A particle in a polyiamond of 45 triangles

·· ·· ·· ▲A ·· ▲B ·· ·· ·· ·· ·· ··
·· ▼C ▲D ▼E ▲F ▼G ▲H ▼I ▲J ·· ·· ··
▼K ▲L ▼M ▲N ▼O ▲P ▼Q ▲R ▼S ▲T ·· ··
▲U ▼V ▲W ▼X ▲Y ▼Z ▲a ▼b ▲c ▼d ▲e ▼f
▼g ·· ▼h ·· ▼i ▲j ▼k ▲l ▼m ▲n ▼o ▲p
·· ·· ·· ·· ·· ·· ▲q ▼r ▲s ·· ·· ··

These equilateral triangles of side 1 are joined along their common edges. Bound the lowest eigenvalue λ₁ of the continuum −∇² with hard walls. Where is the particle?

Bounds are rounded outwards (lower ones down, upper ones up), and the tabulated levels μ are rounded down. Gaps come from the printed bounds.

The area is 45√3/4, so Faber–Krahn gives λ₁ ≥ 0.9324. Along the three lattice directions, chord lengths ℓ are at most (6, 6, 4) in Z and a; (6, 5, 4) in O, P, b and c; (5, 5, 4) in Q and R. Each chord costs at least π²/ℓ², |∇ψ|² is 2/3 of the three squared derivatives' sum, and no triangle, listed or not, has a smaller Σ1/ℓ² than the first, so λ₁ ≥ (2π²/3)(1/36 + 1/36 + 1/16) ≥ 0.7767.

Crouzeix–Raviart functions are linear on each triangle and match only at edge midpoints. Their lowest level μ obeys μu = 16u − 4s, where s sums u over the other edges of an edge's two triangles. By Collatz–Wielandt, the largest s/u for any positive u on the 54 inner edges bounds μ from below:

edge | u | s | s/u ≤
AE | 25 | 40 + 53 = 93 | 3.720
BG | 29 | 56 + 51 = 107 | 3.690
CD | 24 | 40 + 47 = 87 | 3.625
DE | 40 | 25 + 24 + 47 + 53 = 149 | 3.725
DM | 47 | 24 + 40 + 45 + 66 = 175 | 3.724
EF | 53 | 25 + 40 + 56 + 76 = 197 | 3.717
FG | 56 | 29 + 53 + 76 + 51 = 209 | 3.733
FO | 76 | 53 + 56 + 82 + 90 = 281 | 3.698
GH | 51 | 29 + 56 + 37 + 68 = 190 | 3.726
HI | 37 | 51 + 68 + 18 = 137 | 3.703
HQ | 68 | 51 + 37 + 87 + 77 = 252 | 3.706
IJ | 18 | 37 + 29 = 66 | 3.667
JS | 29 | 18 + 57 + 31 = 106 | 3.656
KL | 21 | 45 + 33 = 78 | 3.715
LM | 45 | 47 + 21 + 33 + 66 = 167 | 3.712
LV | 33 | 21 + 45 + 20 + 35 = 121 | 3.667
MN | 66 | 47 + 45 + 82 + 72 = 246 | 3.728
NO | 82 | 76 + 66 + 72 + 90 = 304 | 3.708
NX | 72 | 66 + 82 + 53 + 66 = 267 | 3.709
OP | 90 | 76 + 82 + 87 + 90 = 335 | 3.723
PQ | 87 | 68 + 90 + 90 + 77 = 325 | 3.736
PZ | 90 | 90 + 87 + 76 + 83 = 336 | 3.734
QR | 77 | 68 + 87 + 57 + 75 = 287 | 3.728
RS | 57 | 29 + 77 + 75 + 31 = 212 | 3.720
Rb | 75 | 77 + 57 + 78 + 67 = 279 | 3.720
ST | 31 | 29 + 57 + 29 = 115 | 3.710
Td | 29 | 31 + 47 + 29 = 107 | 3.690
UV | 20 | 33 + 6 + 35 = 74 | 3.700
Ug | 6 | 20 | 3.334
VW | 35 | 33 + 20 + 53 + 24 = 130 | 3.715
WX | 53 | 72 + 35 + 24 + 66 = 197 | 3.717
Wh | 24 | 35 + 53 = 88 | 3.667
XY | 66 | 72 + 53 + 76 + 44 = 245 | 3.713
YZ | 76 | 90 + 66 + 44 + 83 = 283 | 3.724
Yi | 44 | 66 + 76 + 22 = 164 | 3.728
Za | 83 | 90 + 76 + 78 + 66 = 310 | 3.735
ab | 78 | 75 + 83 + 66 + 67 = 291 | 3.731
ak | 66 | 83 + 78 + 37 + 47 = 245 | 3.713
bc | 67 | 75 + 78 + 47 + 50 = 250 | 3.732
cd | 47 | 29 + 67 + 50 + 29 = 175 | 3.724
cm | 50 | 67 + 47 + 42 + 29 = 185 | 3.700
de | 29 | 29 + 47 + 13 + 18 = 107 | 3.690
ef | 13 | 29 + 18 = 47 | 3.616
eo | 18 | 29 + 13 + 15 + 9 = 66 | 3.667
ij | 22 | 44 + 37 = 81 | 3.682
jk | 37 | 66 + 22 + 47 = 135 | 3.649
kl | 47 | 66 + 37 + 42 + 30 = 175 | 3.724
lm | 42 | 50 + 47 + 30 + 29 = 156 | 3.715
lr | 30 | 47 + 42 + 11 + 11 = 111 | 3.700
mn | 29 | 50 + 42 + 15 = 107 | 3.690
no | 15 | 18 + 29 + 9 = 56 | 3.734
op | 9 | 18 + 15 = 33 | 3.667
qr | 11 | 30 + 11 = 41 | 3.728
rs | 11 | 30 + 11 = 41 | 3.728

So μ ≥ 16 − 4×325/87 = 92/87, from PQ. Liu's bound 1/λ₁ ≤ 1/μ + (0.1893h)² allows for what such functions miss on triangles of side h. With h = 1 it gives λ₁ ≥ 1.018. From above, take a continuous piecewise linear ψ with these values on the lattice with h = 1/2, where dots lie on the wall:

                 ·       ·
               ·   ·   ·   ·
     ·   ·   ·   2   ·   3   ·   ·   ·
       ·   2   5   7   8   8   7   4   ·
 ·   ·   ·   6  10  13  14  14  11   6   ·
   ·   2   5  10  14  17  18  17  13   7   ·
     ·   3   7  11  16  19  19  17  12   6   ·   ·   ·
   ·   1   4   6  10  15  17  17  14  10   5   1   ·
 ·   0   ·   2   ·   8  12  13  13  10   6   3   ·
   ·   ·   ·   ·   ·   5   7   8   7   5   3   1   ·
     ·       ·       ·   ·   ·   3   ·   ·   ·   ·   ·
                           ·   1   1   ·
                         ·   ·   ·   ·   ·

With Σψ² = 6415 and Σψψ′ = 17583 over neighbouring pairs, λ₁ ≤ 32(19245 − 17583)/(19245 + 17583) ≤ 1.445. On finer meshes, the same two methods give:

h | edges | μ | lower | upper | gap/upper | time
1/2 | 243 | 1.253 | 1.239 | 1.434 | 14% | 20 ms
1/4 | 1026 | 1.301 | 1.297 | 1.372 | 5.5% | 20 ms
1/8 | 4212 | 1.320 | 1.319 | 1.349 | 2.2% | 70 ms
1/16 | 17064 | 1.3283 | 1.328 | 1.340 | 0.90% | 0.9 s (also bounding λ₂ to λ₅)

Given λ₂ ≥ 2.56 from the last mesh, Lehmann–Goerisch with 4525 quartic functions narrows this to 1.333965 ≤ λ₁ ≤ 1.334023.

From the largest down, the probabilities in the best trial state, and in brackets those of the Crouzeix–Raviart eigenvector at h = 1 (both uncertified), are P 9.8% (8.7%), Z 8.7% (7.6%), Q 7.9% (6.6%), a 7.6% (6.3%), b 7.5% (5.9%), R 6.9% (5.4%), O 6.9% (7.3%), N 4.8% (5.7%), Y 4.1% (4.3%), c 3.9% (3.3%), X 3.3% (4.3%), F 3.3% (4.1%) and the other 33 together 25.3% (30.5%).